40 spins with all-to-all anisotropic exchange: bounds from sums of squares

40 spins ½ in a fully symmetric state have ferromagnetic couplings along x and antiferromagnetic ones along y, in a field (0, 0, 60). On the 41 states of S = 20, with [S_x, S_y] = iS_z,
H = −3 S_x² + S_y² − 60 S_z.
Bound the lowest eigenvalue E.

Bounds are rounded outwards (lower ones down, upper ones up). Gaps and percentages come from the printed numbers, unless stated otherwise.

A coherent state along the unit vector n has ⟨S_x²⟩ = 390 n_x² + 10, so ⟨H⟩ = −1170 n_x² + 390 n_y² − 1200 n_z − 20. At n = (√0.7399, 0, 0.51), E ≤ −1497.68. At the unrounded minimum the curvatures of ⟨H⟩/S are 86.23 and 156.0, so harmonic fluctuations would lower its −1497.692 by (√156.0 − √86.23)²/4, to −1500.258 (uncertified). With m the projection on the unrounded best n, the states m = 19 and 18 lie 121 and 238 above m = 20, and |⟨20|H|18⟩| ≈ 25.0. Mixing m ≥ 18 gives E ≤ −1500.302, m ≥ 16 gives E ≤ −1500.435 and m ≥ 12 gives E ≤ −1500.449.

Berezin–Lieb. H is an integral over coherent-state projectors, which resolve the identity, of a function found by S_x → 21 n_x and S_x² → 21·21.5 n_x² − 10.5. So E is at least that function's minimum on the sphere. The function is −1354.5 n_x² + 451.5 n_y² − 1260 n_z + 21. Adding 1354.5 (n² − 1) and completing squares, E ≥ 21 − 1354.5 − 630²/1354.5 ≥ −1626.53.

Real squares. Adding 3 times the Casimir S_x² + S_y² + S_z² = 420 gives H + 1260 = 4 S_y² + 3 S_z² − 60 S_z. Completing each square, E ≥ −1260 − 30²/3 ≥ −1560.00. Equality would need the sharp values S_y = 0 and S_z = 10, against ΔS_x ΔS_y ≥ |⟨S_z⟩|/2 = 5.

Complex squares are positive too, and bring in the commutators:
A = 0.001 S_x + 0.06 iS_y, A†A = 0.000001 S_x² + 0.0036 S_y² − 0.00006 S_z,
B = 3.001 S_z − 29.97, B†B = 9.006001 S_z² − 179.87994 S_z + 898.2009.
With 3.001 times the Casimir,
H + 1260.42 = 0.001 S_x² + 4.001 S_y² + 3.001 S_z² − 60 S_z = A†A/0.001 + B†B/3.001 + r S_y² − 29.97²/3.001,
where r = 4.001 − 0.06²/0.001 ≈ 0.40 > 0. So E ≥ −1260.42 − 29.97²/3.001 ≥ −1559.73.

Diagonalization gives E ≤ −1500.4493, which is about 2.76 below the best coherent state's −1497.692. Gaps are shares of that 2.76. The ground state's unrounded moments give ⟨A†A/0.001⟩ ≈ 26, ⟨B†B/3.001⟩ ≈ 30 and ⟨r S_y²⟩ ≈ 2.9. The harmonic estimate is too high by 6.9%. The best sums of squares of polynomials of degree d in the spin give these bounds, beside the (uncertified) moments of their dual solutions. Each row has its own certificate, which isn't printed, so d = 1 can beat the rounded squares above.
d | operators | E ≥ | gap | ⟨S_x²⟩ | ⟨S_y²⟩ | ⟨S_z²⟩ | ⟨S_z⟩ | time
1 | 4 | −1559.6880 | 2146% | 320.19 | 0.08 | 99.73 | 9.99 | 30 ms
2 | 9 | −1501.0470 | 22% | 294.88 | 6.88 | 118.24 | 10.39 | 70 ms
3 | 16 | −1500.4643 | 0.54% | 295.45 | 7.29 | 117.25 | 10.36 | 0.1 s
4 | 25 | −1500.4506 | 0.047% | 295.50 | 7.31 | 117.19 | 10.35 | 0.4 s
exact | – | −1500.4494 | – | 295.50 | 7.31 | 117.18 | 10.35 | –

For other spins, with the linear terms multiplied by S/20, the energy, that scale and each method's gap are below. The row S = 20 uses the figures above, and the others unrounded ones.
S | E ≤ | scale | Berezin–Lieb | real squares | d = 1 | d = 2
5 | −95.09 | 1.76 | 1890% | 777% | 763% | 12%
10 | −375.56 | 1.62 | 4000% | 1821% | 1803% | 40%
20 | −1500.44 | 2.76 | 4568% | 2158% | 2146% | 22%
40 | −6000.43 | 5.24 | 4743% | 2281% | 2275% | 10%
80 | −24000.42 | 10.2 | 4823% | 2341% | 2337% | 5.1%